Bottom of the lowest band, from local energies, in a tetragonal lattice with space group P4mm

A particle in the infinite continuum has H = −∇² + V, where

V = −0.3 C₁ − 0.3 C₂ + 0.2 C₃
C₁ = cos z
C₂ = sin z
C₃ = cos x sin z + cos y sin z

The coordinates are the phases bᵢ·r of the cell's reciprocal basis, so ∇² = ∂x² + ∂y² + 0.75∂z², with energies in units of ħ²b₁²/2m. Reciprocal vectors G = (h, j, l) have integer entries, and |G|² = h² + j² + 0.75l². Bound the least energy E₀, which is measured from V's mean.

Bounds are rounded outwards (lower ones down, upper ones up). Percentages come from the printed numbers.

Term by term V ≥ −(0.3×1 + 0.3×1 + 0.2×2) = −1, and subdividing the cell proves V ≥ v = −0.762. To improve on E₀ ≥ −0.762, write H = (∇ + ∇S)†·(∇ + ∇S) + ε, with S real and periodic. Here ε = V + ∇²S − |∇S|² is the local energy of exp(−S). The first term is nonnegative and annihilates exp(−S), so min ε ≤ E₀ ≤ max ε (Barta).

Build S from C₁, C₂ and C₃. Each symmetrized wave C below has −∇²C = tC, so its coefficient in ∇Cᵢ·∇Cⱼ is that in CᵢCⱼ times (tᵢ + tⱼ − t)/2.

wave | t | size at most
C₁ | 0.75 | 1
C₂ | 0.75 | 1
C₃ | 1.75 | 2
C₄ = cos x + cos y | 1 | 2
C₅ = cos x cos y | 2 | 1
C₆ = cos 2z | 3 | 1
C₇ = sin 2z | 3 | 1
C₈ = cos 2x + cos 2y | 4 | 2
C₉ = cos x cos 2z + cos y cos 2z | 4 | 2
C₁₀ = cos x sin 2z + cos y sin 2z | 4 | 2
C₁₁ = cos x cos y cos 2z | 5 | 1
C₁₂ = cos 2x cos 2z + cos 2y cos 2z | 7 | 2

C₁² = 1/2 + (1/2) C₆, so |∇C₁|² = 3/8 − (3/8) C₆
C₁C₂ = (1/2) C₇, so ∇C₁·∇C₂ = −(3/8) C₇
C₁C₃ = (1/2) C₁₀, so ∇C₁·∇C₃ = −(3/8) C₁₀
C₂² = 1/2 − (1/2) C₆, so |∇C₂|² = 3/8 + (3/8) C₆
C₂C₃ = (1/2) C₄ − (1/2) C₉, so ∇C₂·∇C₃ = (3/8) C₄ + (3/8) C₉
C₃² = 1/2 + C₅ − (1/2) C₆ + (1/4) C₈ − C₁₁ − (1/4) C₁₂, so |∇C₃|² = 7/8 + (3/4) C₅ − (1/8) C₆ − (1/16) C₈ + (3/4) C₁₁ + (7/16) C₁₂

For S = s₁C₁ + s₂C₂ + s₃C₃, ε has mean −0.375 s₁² − 0.375 s₂² − 0.875 s₃², and its terms include C₁ times −0.3 − 0.75 s₁, C₂ times −0.3 − 0.75 s₂ and C₃ times 0.2 − 1.75 s₃.

The coefficients −0.4, −0.4 and 4/35 would make ∇²S cancel V. Tuned for a term-by-term estimate, S = −0.33 C₁ − 0.33 C₂ + 0.11 C₃ gives
ε = −0.0922625 − 0.0525 C₁ − 0.0525 C₂ + 0.0075 C₃ + 0.027225 C₄ − 0.009075 C₅ + 0.0015125 C₆ + 0.081675 C₇ + 0.00075625 C₈ + 0.027225 C₉ − 0.027225 C₁₀ − 0.009075 C₁₁ − 0.00529375 C₁₂.
The waves add up to at most 0.3968 in size, so E₀ ≥ −0.490.

Tuned for the true minimum, S = −0.26 C₁ − 0.2 C₂ + 0.11 C₃ gives
ε = −0.0509375 − 0.105 C₁ − 0.15 C₂ + 0.0075 C₃ + 0.0165 C₄ − 0.009075 C₅ + 0.0118625 C₆ + 0.039 C₇ + 0.00075625 C₈ + 0.0165 C₉ − 0.02145 C₁₀ − 0.009075 C₁₁ − 0.00529375 C₁₂.
At (π, π, 0), ε ≈ −0.237, and subdivision proves −0.238 ≤ ε ≤ 0.20 everywhere.

Since min ε is concave in S, it can be maximized numerically, and then proved by subdivision. The listed waves join S in order of their terms' sizes in the last ε above. The shortfall is measured from the upper end of −0.11935 ≤ E₀ ≤ −0.11934, which Ritz's method and a Schur complement give in 802 fully symmetric functions (the ground state is positive, so it has that symmetry).

waves in S | rounded coefficients of C₁, C₂, C₃ | E₀ ≥ | relative shortfall | time
C₁, C₂ and C₃ | −0.26, −0.19, 0.11 | −0.234 | 96% | 33 ms
+ C₇, C₁₀ | −0.32, −0.25, 0.12 | −0.211 | 77% | 57 ms
+ C₄, C₆, C₉ | −0.33, −0.35, 0.10 | −0.151 | 27% | 0.1 s
+ C₅, C₈, C₁₁, C₁₂ | −0.34, −0.35, 0.11 | −0.138 | 16% | 0.6 s
+ 12 more from the previous row's ε | −0.36, −0.37, 0.11 | −0.1246 | 4.4% | 0.7 s
+ 24 more from the previous row's ε | −0.37, −0.38, 0.11 | −0.1209 | 1.3% | 1.2 s

Add one wave to C₁, C₂ and C₃ and optimize again, for six of the nine others. C₄ with a rounded coefficient of 0.038 gives E₀ ≥ −0.184 (removing 44% of the shortfall), C₇ with 0.019 gives −0.215 (17%), C₉ with 0.0046 gives −0.227 (6.1%), C₁₀ with −0.0081 gives −0.217 (15%) and C₁₂ with −0.0018 gives −0.231 (2.6%). C₆ removes little or nothing.

Second-order perturbation theory gives −0.3²×(1/2)/0.75 − 0.3²×(1/2)/0.75 − 0.2²×(1/2)/1.75 ≈ −0.1314, which is provably too low, by about 10% of |E₀|.